The 2pπ level of NHe⁸⁺ at R = 0.4 bohr

An electron in ℝ³ has H = −½Δ − 7/r_A − 2/r_B in atomic units, with A and B fixed 0.4 apart. In ξ = (r_A+r_B)/0.4 and η = (r_B−r_A)/0.4, 2pπ has axial angular momentum m = 1, no node in ξ and no node in η. We enclose the 2pπ eigenvalue E.

Bounds are rounded outwards (lower ones down, upper ones up). Gaps and percentages come from the printed numbers, unless stated otherwise.

At R = 0 the level is the 2p state of charge 9, at −81/8. At large R, 2pπ becomes A's n = 2 parabolic state with n₁ = 0, n₂ = 0, at −49/8.

With E = −(25/2)p², 2r_Ar_B(H−E) splits into
X = −∂(ξ²−1)∂ + 1/(ξ²−1) + p²(ξ²−1) − 3.6ξ on ξ > 1 and Y = −∂(1−η²)∂ + 1/(1−η²) + p²(1−η²) − 2η on |η| < 1.
Let α be X's lowest eigenvalue, and β Y's lowest. Both grow with p, and they cancel at the p of 2pπ. So any p and λ with α ≥ λ ≥ −β prove E ≥ −(25/2)p², and the reverse inequalities prove the reverse.

For a lower bound take p = 0.865 and λ = −2.35, and put ν = 3.6/2p = 360/173 and x = 1.73(ξ−1). Expand in Laguerre functions, f = √x e^(−x/2) Σ cₖLₖ⁽¹⁾(x), whose squared norms go as the binomials C(k+1,1). X is the diagonal 3.46(k+1) − ν(ν−1) − 3.6, plus D†D with D = x d/dx + x/2 − 187/173, minus 0.865/(x+3.46). D†D is a sum of squares that link neighbouring k. The last term is −1/4 plus more squares, since f²x/(x+3.46) is the minimum of (f−d)² + xd²/3.46 over a second series d with coefficients dₖ. Dropping the squares that reach k ≥ 2 can only lower X + 2.35. It leaves a diagonal tail ≥ 6.63 and this form, exact in the proof and rounded here:
−0.2893c₀² + 6.341c₁² + (0.5809c₀ + 2c₁)² + 0.25(c₀ − d₀)² + 0.5(c₁ − d₁)² + 0.1445(d₀ − d₁)².
Gaussian elimination, here and below on the exact form, gives the pivots 0.395 (d₀), 0.140 (c₀), 0.532 (d₁), 1.05 (c₁). Each negative one counts an eigenvalue under λ, and with no negative pivot, α ≥ −2.35.

On series Σ (2l+1)uₗPₗ⁽¹⁾(η) of associated Legendre functions, Y − 2.35 has the form Σ C(l+1,2)[(2l+1)(l²+l−4.35)uₗ² + 2(l+2)(uₗ−uₗ₊₁)² + 0.748225(l+2)(l+3)(uₗ−uₗ₊₂)²/(2l+3)]. Dropping the squares that reach l ≥ 5 leaves a tail ≥ 25.65 and this symmetric 4×4 band matrix:
l | diagonal | to l+1 | to l+2 | pivot
1 | 0.7457 | −6 | −1.796 | 0.746
2 | 61.16 | −24 | −6.413 | 12.9
3 | 407.1 | −60 | – | 288
4 | 1475 | – | – | 1450
With no negative pivot, β ≥ 2.35 and E ≥ −(25/2)(0.865)² ≥ −9.36.

For an upper bound keep every square, but set the coefficients with k ≥ 2 or l ≥ 5 to zero, which can only raise α and β. At p = 0.858, λ = −2.4 and ν = 300/143, X + 2.4 gives
−0.3213c₀² + 6.221c₁² + (0.5979c₀ + 2c₁)² + 2(−0.4021c₁)² + 0.25(c₀ − d₀)² + 0.5(c₁ − d₁)² + 0.1457(d₀ − d₁)² + 0.4371d₁²,
which is about −0.054 at (d₀, c₀, d₁, c₁) = (6, 9, 0, −1), so α < −2.4. Y − 2.4 gives Σ C(l+1,2)[(2l+1)(l²+l−4.4)uₗ² + 2(l+2)(uₗ−uₗ₊₁)² + 0.736164(l+2)(l+3)(uₗ−uₗ₊₂)²/(2l+3)], which is about −1.8 at (u₁, u₂, u₃, u₄) = (9, 1, 0, 0). So β < 2.4 and E < −9.20.

Keeping N Laguerre and L Legendre terms, and tuning p, gives these bounds on E. The spreads are the distances between the two bounds on α, and on β, at the true p.
N | L | α spread | β spread | lower | upper | gap/(−E) | time
0 | 0 | – | – | −17.2 | none | – | 5 ms
2 | 2 | 0.005 | 0.7 | −10.9 | −9.2 | 18% | 7 ms
2 | 4 | 0.005 | 0.0005 | −9.261 | −9.250 | 0.12% | 10 ms
3 | 6 | 0.0003 | 4×10⁻⁸ | −9.25424 | −9.25369 | 0.0059% | 10 ms
4 | 6 | 3×10⁻⁵ | 4×10⁻⁸ | −9.253934 | −9.253876 | 0.00063% | 10 ms
5 | 6 | 4×10⁻⁶ | 4×10⁻⁸ | −9.2539034 | −9.2538949 | 9.2×10⁻⁵% | 10 ms
6 | 6 | 8×10⁻⁷ | 4×10⁻⁸ | −9.2538993 | −9.2538976 | 1.8×10⁻⁵% | 9 ms
8 | 6 | 4×10⁻⁸ | 4×10⁻⁸ | −9.25389844 | −9.25389827 | 1.8×10⁻⁶% | 9 ms
The first row, with no squares, solves 4p + 1.8/p − 3.24/p² = 3.85. With long cuts but one whole group of squares omitted, the bound is −13.5 without 2(1−η) (46% too low), −10.7 without p²(1−η²) (16% too low), −9.65 without D†D (4.3% too low) and −9.44 without the differences of the dₖ (2.0% too low).

Uncertified, the eigenfunctions of X and Y for 2pπ have ⟨ξ⟩ = 2.425, ⟨ξ²⟩ = 6.806, ⟨η⟩ = 0.204 and ⟨η²⟩ = 0.228. So ⟨1/r_A⟩ = 5(2.425 + 0.204)/(6.806 − 0.228) = 2.00, ⟨1/r_B⟩ = 5(2.425 − 0.204)/(6.806 − 0.228) = 1.69. Their unrounded values give ⟨−½Δ⟩ = 8.11 and, by the virial theorem, dE/dR = 2.9.

Changing the number of η nodes from 0, cuts that reach a gap of 0.01% before rounding give:
level | ξ, η nodes | p | N | L | E
2pπ | 0, 0 | 0.86 | 3 | 5 | [−9.2543, −9.2536]
3dπ | 0, 1 | 0.60 | 4 | 5 | [−4.5466, −4.5464]
4fπ | 0, 2 | 0.45 | 4 | 6 | [−2.5448, −2.5446]
5gπ | 0, 3 | 0.36 | 5 | 6 | [−1.6237, −1.6235]
6hπ | 0, 4 | 0.30 | 6 | 7 | [−1.1262, −1.1261]